Weighted clusters for the spin-1/2 Heisenberg model on a 2/9-depleted body-centred cubic lattice, J = (1, 1, 1, 1)

Spins 1/2 sit on an infinite body-centred cubic lattice with 2/9 of its sites removed. Its 3D cell has seven sites (A1 to A6, B), and A3(−1,−1,0) is A3 shifted by (−1,−1,0) cells. Each cell's 21 bonds form four symmetry classes:
class 1, J₁ = 1: A1–A3(−1,−1,0), A1–A6, A2–A3, A2–A5(0,0,−1), A4–A5(−1,0,0), A4–A6(0,1,1) (making hexagons)
class 2, J₂ = 1: A1–B, A2–B, A3–B(0,1,0), A4–B, A5–B, A6–B(0,0,−1) (making six-arm stars)
class 3, J₃ = 1: A1–A5(−1,0,0), A2–A6, A3–A4 (making dimers)
class 4, J₄ = 1: A1–A2(−1,0,0), A1–A4(0,−1,0), A2–A4(0,0,−1), A3–A5, A3–A6(0,1,0), A5–A6(1,0,1) (making chains)
H = Σ J Sᵢ·Sⱼ counts each bond once, with ħ = 1. Bound the ground-state energy per site, e.

Bounds are rounded outwards (lower ones down, upper ones up). Gaps and percentages come from the printed numbers.

Let c₁, c₂, c₃, c₄ be the means of ⟨S·S⟩ over each class. Then e = (6/7)c₁ + (6/7)c₂ + (3/7)c₃ + (6/7)c₄. Adding angular momenta shows 6c₂ ≥ −2 on a six-arm star (B, A1, A2, A4, A5, A3(0,−1,0), A6(0,0,1)) and 2c₁ + c₂ + c₃ + 2c₄ ≥ −2 on a six-arm star (A1, A6, B, A2(−1,0,0), A4(0,−1,0), A5(−1,0,0), A3(−1,−1,0)). Multiplying by 1/14 and 3/7 and summing gives e ≥ −1.0000.

Any state bounds e from above. These repeat a unit along the given cell vectors, perhaps with commuting or disjoint gates on top, so that interval arithmetic can evaluate them on the infinite lattice.
optimized unit | repeated by | e ≤
14 unentangled spins | (1,0,1) (1,−1,0) (0,1,−1) | −0.75 + 10⁻⁶
14 spins with 42 commuting gates exp(−iθSᶻSᶻ), one a bond, in local axes | (1,0,1) (1,−1,0) (0,1,−1) | −0.8848
one 14-site cluster | (1,0,1) (1,−1,0) (0,1,−1) | −0.8406
one 14-site cluster joined by three 4-site gates | (1,0,1) (1,−1,0) (0,1,−1) | −0.8763

For Anderson's cluster bound, spread one cell's total couplings, 6 for c₁, 6 for c₂, 3 for c₃ and 6 for c₄, over the matching terms in a cluster, to make an operator W. Averaged over its symmetry copies, ⟨W⟩ = 7e in the ground state, so e ≥ λ/7 for its lowest eigenvalue λ. The weights can be tuned, and other terms added with weights that cancel over equivalent places, since neither changes that average. These are five of 46 clusters tried with tuned weights, each the best trade-off of bound and simplicity in its size range, except V, picked as a weaker contrast:
I, a square with three of its 15 neighbours: A1, A6, A2, B, A3(0,−1,0), A1(1,0,0), A4(0,−1,0)
II, a class-2 bond with seven of its ten neighbours: A1, B, A3(0,−1,0), A4(0,−1,0), A6, A6(0,0,1), A5(−1,0,0), A2, A3(−1,−1,0)
III, a class-2 bond with nine of its ten neighbours: A1, B, A3(0,−1,0), A4(0,−1,0), A6, A6(0,0,1), A5(−1,0,0), A2, A4, A2(−1,0,0), A3(−1,−1,0)
IV, a class-2 bond with its ten neighbours and one further site: A1, B, A3(0,−1,0), A4(0,−1,0), A6, A6(0,0,1), A5(−1,0,0), A2, A4, A2(−1,0,0), A3(−1,−1,0), A5, B(−1,0,0)
V, B with its six neighbours and six further sites: B, A1, A2, A4, A5, A3(0,−1,0), A6(0,0,1), A3, A6, A1(1,0,0), A2(0,0,1), A4(0,−1,0), A5(−1,0,0)

The table has certified lower bounds on e, with the number of free weights in brackets. The gap is from a row's best bound to the best trial state's energy, relative to that energy's magnitude, 0.8848.
cluster | sites | bonds by class | equal weights | tuned weights | added pair terms | added four-site terms | gap | seconds
I | 7 | 2+3+2+3 | −1.1931 | −1.1434 (6) | −1.1433 (10) | −1.1433 (25) | 29% | 0.2
II | 9 | 3+4+3+3 | −1.1507 | −1.0768 (9) | −1.0754 (17) | −1.0753 (62) | 22% | 3
III | 11 | 4+5+3+4 | −1.1083 | −1.0036 (12) | −1.0036 (29) | not run | 13% | 0.9
IV | 13 | 4+9+3+4 | −1.1082 | −0.9967 (16) | −0.9885 (44) | not run | 12% | 7
V | 13 | 6+6+6+6 | −1.0849 | none free | none free | none free | 23% | 0.4
On IV, tuned weights close 50% of the gap from −1.1082 and added pair terms 3.7%. The 11 sites of III beat the 13 of V by 0.0813.

Number the sites of III from 1 to 11. Each row's terms share its weight evenly.
for | terms | equal weight | mean in a ground state of that W | tuned weight
c₁ | 1–5 | 1.5 | −0.282 | 3
c₁ | 1–11 | 1.5 | −0.386 | 3
c₁ | 4–6 | 1.5 | −0.463 | 0
c₁ | 7–9 | 1.5 | −0.543 | 0
c₂ | 1–2 | 1.2 | −0.255 | 3.8
c₂ | 2–3 | 1.2 | −0.338 | 0.5
c₂ | 2–6 | 1.2 | −0.317 | 0.5
c₂ | 2–8 | 1.2 | −0.399 | 0.5
c₂ | 2–9 | 1.2 | −0.328 | 0.7
c₃ | 1–7 | 1 | −0.219 | 3
c₃ | 3–4 | 1 | −0.346 | 0
c₃ | 5–8 | 1 | −0.432 | 0
c₄ | 1–4 | 1.5 | −0.304 | 3
c₄ | 1–10 | 1.5 | −0.386 | 3
c₄ | 3–5 | 1.5 | −0.464 | 0
c₄ | 6–7 | 1.5 | −0.370 | 0
Equal weights let c₁ be −0.543 on 7–9 but −0.282 on the equivalent 1–5. Tuning gives these two terms the weights 0 and 3.0, and both means become −0.330 in a mixture of the tuned W's lowest states. For total Sᶻ = 1/2, 3/2, 5/2, 7/2, 9/2, W's lowest levels are −7.0279, −6.9365, −6.7677, −6.4765, −5.7814, and no other sector goes below the least of them. With these rounded weights, interval Cholesky factorization proves W ≥ −7.0279, so e ≥ −1.0040. The table's −1.0036 comes from a separate certificate, with the weights tuned to seven decimals.

The best lower bound is the table's entry for IV with added pair terms, whose certificate isn't printed. So −0.9885 ≤ e ≤ −0.8848, which is 0.1348 to 0.2385 below the unentangled state's −0.75. Quantum Monte Carlo on 1512 sites at temperature 1/40 gives an uncertified −0.9044 ± 0.0001, 81% of the way from the lower bound to the upper.
uncertified mean | optimum of cluster IV | best trial state | difference × coefficient in e
c₁ | −0.3314 | −0.2949 | 0.0313
c₂ | −0.3266 | −0.2949 | 0.0272
c₃ | −0.3247 | −0.2949 | 0.0128
c₄ | −0.3329 | −0.2949 | 0.0326
The last column adds up to 0.1039, which differs from cluster IV's gap of 0.1037 owing to rounding.

Retuning cluster IV, without added terms, at other values of J₂ gives these bounds, beside its uncertified means:
J₂ | e ≥ | c₁ | c₂ | c₃ | c₄
0.25 | −0.7910 | −0.34 | −0.27 | −0.33 | −0.34
0.5 | −0.8566 | −0.34 | −0.32 | −0.33 | −0.34
0.75 | −0.9262 | −0.33 | −0.33 | −0.33 | −0.33
1.25 | −1.0674 | −0.33 | −0.33 | −0.33 | −0.33
1.5 | −1.1382 | −0.33 | −0.33 | −0.33 | −0.33
2 | −1.2802 | −0.33 | −0.33 | −0.33 | −0.33
Used as a trial state at another J₂, the original ground state has energy e + ((6/7)c₂)(J₂ − 1), which can't be below that row's bound. Since e ≤ −0.8848, J₂ = 2 gives c₂ ≥ (−1.2802 + 0.8848)/(6/7) ≥ −0.462 and J₂ = 0.25 gives c₂ ≤ (−0.7910 + 0.8848)/(−9/14) ≤ −0.145.